Local energies for the spin-1/2 XXZ model on a graph of six sites and eight bonds

The bonds ⟨ij⟩ are 1–2, 2–3, 2–4, 3–4, 3–5, 3–6, 4–5, 4–6. H = Σ J [Δ SᵢᶻSⱼᶻ − SᵢˣSⱼˣ − SᵢʸSⱼʸ], in the sector whose total Sᶻ is N below its maximum. Enclose the lowest eigenvalue E₀ for
  (a) N = 2; J = 4; Δ = −1/2
  (b) N = 2; J = 8 on 2–3, 2–4, 3–4 and 4 elsewhere; Δ = 0
  (c) N = 2; J = 4; Δ = 1

Bounds are rounded outwards (lower ones down, upper ones up). Percentages come from the rounded numbers as printed.

(a) No off-diagonal element is positive, so by Perron–Frobenius some ground state is nonnegative and has every symmetry. Up to the site permutations (3 4) and (5 6), the amplitudes (with their weights) are ψ₁ on ↓↓↑↑↑↑ (1), ψ₂ on ↓↑↓↑↑↑ (2), ψ₃ on ↓↑↑↑↓↑ (2), ψ₄ on ↑↓↓↑↑↑ (2), ψ₅ on ↑↓↑↑↓↑ (2), ψ₆ on ↑↑↓↓↑↑ (1), ψ₇ on ↑↑↓↑↓↑ (4), ψ₈ on ↑↑↑↑↓↓ (1). The weight w counts the configurations that share an amplitude. H is symmetric for the squared norm Σ wψ², and ⟨H⟩ = Σ wψ(Hψ)/Σ wψ². On the amplitudes, H acts as
  (Hψ)₁ = −2ψ₁ − 4ψ₂
  (Hψ)₂ = −2ψ₁ − ψ₂ − 4ψ₃ − 2ψ₄
  (Hψ)₃ = −4ψ₂ − ψ₃ − 2ψ₅
  (Hψ)₄ = −2ψ₂ − ψ₄ − 4ψ₅ − 2ψ₆
  (Hψ)₅ = −2ψ₃ − 4ψ₄ + ψ₅ − 4ψ₇
  (Hψ)₆ = −4ψ₄ + 2ψ₆ − 8ψ₇
  (Hψ)₇ = −2ψ₅ − 2ψ₆ − 2ψ₇ − 2ψ₈
  (Hψ)₈ = −8ψ₇
The row sums are −6, −9, −7, −9, −9, −10, −8, −8, so E₀ ≥ −10 (Gershgorin).

For any positive ψ, the lowest level is a weighted average of the entry-by-entry ratios Hψ/ψ, as the overlap of ψ with that nonnegative ground state shows. So the least ratio is a lower bound (Barta), while ⟨H⟩ is an upper bound. ψ = (3, 5, 5, 6, 6, 6, 5, 5) gives Hψ = (−26, −43, −37, −52, −48, −52, −44, −40), with ratios of about −8.67, −8.6, −7.4, −8.67, −8, −8.67, −8.8, −8. The least gives E₀ ≥ −44/5 = −8.8, and ⟨H⟩ = (−78 − 430 − 370 − 624 − 576 − 312 − 880 − 200)/(9 + 50 + 50 + 72 + 72 + 36 + 100 + 25) = −1735/207 ≤ −8.3816.

ψ = (9, 14, 12, 18, 17, 19, 16, 16) gives Hψ = (−74, −116, −102, −152, −143, −162, −136, −128), with ratios of about −8.22, −8.29, −8.5, −8.44, −8.41, −8.53, −8.5, −8. The least gives E₀ ≥ −162/19 ≥ −8.5264, and ⟨H⟩ = (−666 − 3248 − 2448 − 5472 − 4862 − 3078 − 8704 − 2048)/(81 + 392 + 288 + 648 + 578 + 361 + 1024 + 256) ≤ −8.4140.

Hence −8.5264 ≤ E₀ ≤ −8.4140, a gap of 1.8% of the trial energy's depth below the best unsymmetrized configuration (at −2). Numerically (uncertified) E₀ ≈ −8.4162, so the lower bound has 98% of the slack.

(b) Now
  (Hψ)₁ = −8ψ₂
  (Hψ)₂ = −4ψ₁ − 4ψ₂ − 4ψ₃ − 2ψ₄
  (Hψ)₃ = −4ψ₂ − 2ψ₅
  (Hψ)₄ = −2ψ₂ − 4ψ₄ − 4ψ₅ − 4ψ₆
  (Hψ)₅ = −2ψ₃ − 4ψ₄ − 8ψ₇
  (Hψ)₆ = −8ψ₄ − 8ψ₇
  (Hψ)₇ = −4ψ₅ − 2ψ₆ − 4ψ₇ − 2ψ₈
  (Hψ)₈ = −8ψ₇
The row sums are −8, −14, −6, −14, −14, −16, −12, −8, so E₀ ≥ −16.

ψ = (2, 3, 2, 6, 5, 6, 4, 3) gives Hψ = (−24, −40, −22, −74, −60, −80, −54, −32), with ratios of about −12, −13.33, −11, −12.33, −12, −13.33, −13.5, −10.67. The least gives E₀ ≥ −27/2 = −13.5, and ⟨H⟩ = (−48 − 240 − 88 − 888 − 600 − 480 − 864 − 96)/(4 + 18 + 8 + 72 + 50 + 36 + 64 + 9) = −3304/261 ≤ −12.6590.

ψ = (5, 7, 4, 11, 9, 12, 8, 5) gives Hψ = (−56, −86, −46, −142, −116, −152, −102, −64), with ratios of about −11.2, −12.29, −11.5, −12.91, −12.89, −12.67, −12.75, −12.8. The least gives E₀ ≥ −142/11 ≥ −12.9091, and ⟨H⟩ = (−280 − 1204 − 368 − 3124 − 2088 − 1824 − 3264 − 320)/(25 + 98 + 32 + 242 + 162 + 144 + 256 + 25) = −1559/123 ≤ −12.6747.

Hence −12.9091 ≤ E₀ ≤ −12.6747, a gap of 1.8% of the trial energy's depth below the best unsymmetrized configuration (at 0). Numerically E₀ ≈ −12.7023, so the lower bound has 88% of the slack.

(c) Now
  (Hψ)₁ = 4ψ₁ − 4ψ₂
  (Hψ)₂ = −2ψ₁ − 4ψ₂ − 4ψ₃ − 2ψ₄
  (Hψ)₃ = −4ψ₂ + 2ψ₃ − 2ψ₅
  (Hψ)₄ = −2ψ₂ − 4ψ₄ − 4ψ₅ − 2ψ₆
  (Hψ)₅ = −2ψ₃ − 4ψ₄ − 2ψ₅ − 4ψ₇
  (Hψ)₆ = −4ψ₄ − 4ψ₆ − 8ψ₇
  (Hψ)₇ = −2ψ₅ − 2ψ₆ − 2ψ₇ − 2ψ₈
  (Hψ)₈ = −8ψ₇
The row sums are 0, −12, −4, −12, −12, −16, −8, −8, so E₀ ≥ −16.

ψ = (1, 3, 2, 5, 4, 6, 3, 3) gives Hψ = (−8, −32, −16, −54, −44, −68, −32, −24), with ratios of about −8, −10.67, −8, −10.8, −11, −11.33, −10.67, −8. The least gives E₀ ≥ −34/3 ≥ −11.3334, and ⟨H⟩ = (−8 − 192 − 64 − 540 − 352 − 408 − 384 − 72)/(1 + 18 + 8 + 50 + 32 + 36 + 36 + 9) = −202/19 ≤ −10.6315.

ψ = (2, 7, 4, 14, 11, 18, 8, 6) gives Hψ = (−20, −76, −42, −150, −118, −192, −86, −64), with ratios of about −10, −10.86, −10.5, −10.71, −10.73, −10.67, −10.75, −10.67. The least gives E₀ ≥ −76/7 ≥ −10.8572, and ⟨H⟩ = (−40 − 1064 − 336 − 4200 − 2596 − 3456 − 2752 − 384)/(4 + 98 + 32 + 392 + 242 + 324 + 256 + 36) = −3707/346 ≤ −10.7138.

Hence −10.8572 ≤ E₀ ≤ −10.7138, a gap of 2.1% of the trial energy's depth below the best unsymmetrized configuration (at −4). Numerically E₀ ≈ −10.7142, so the lower bound has over 99% of the slack.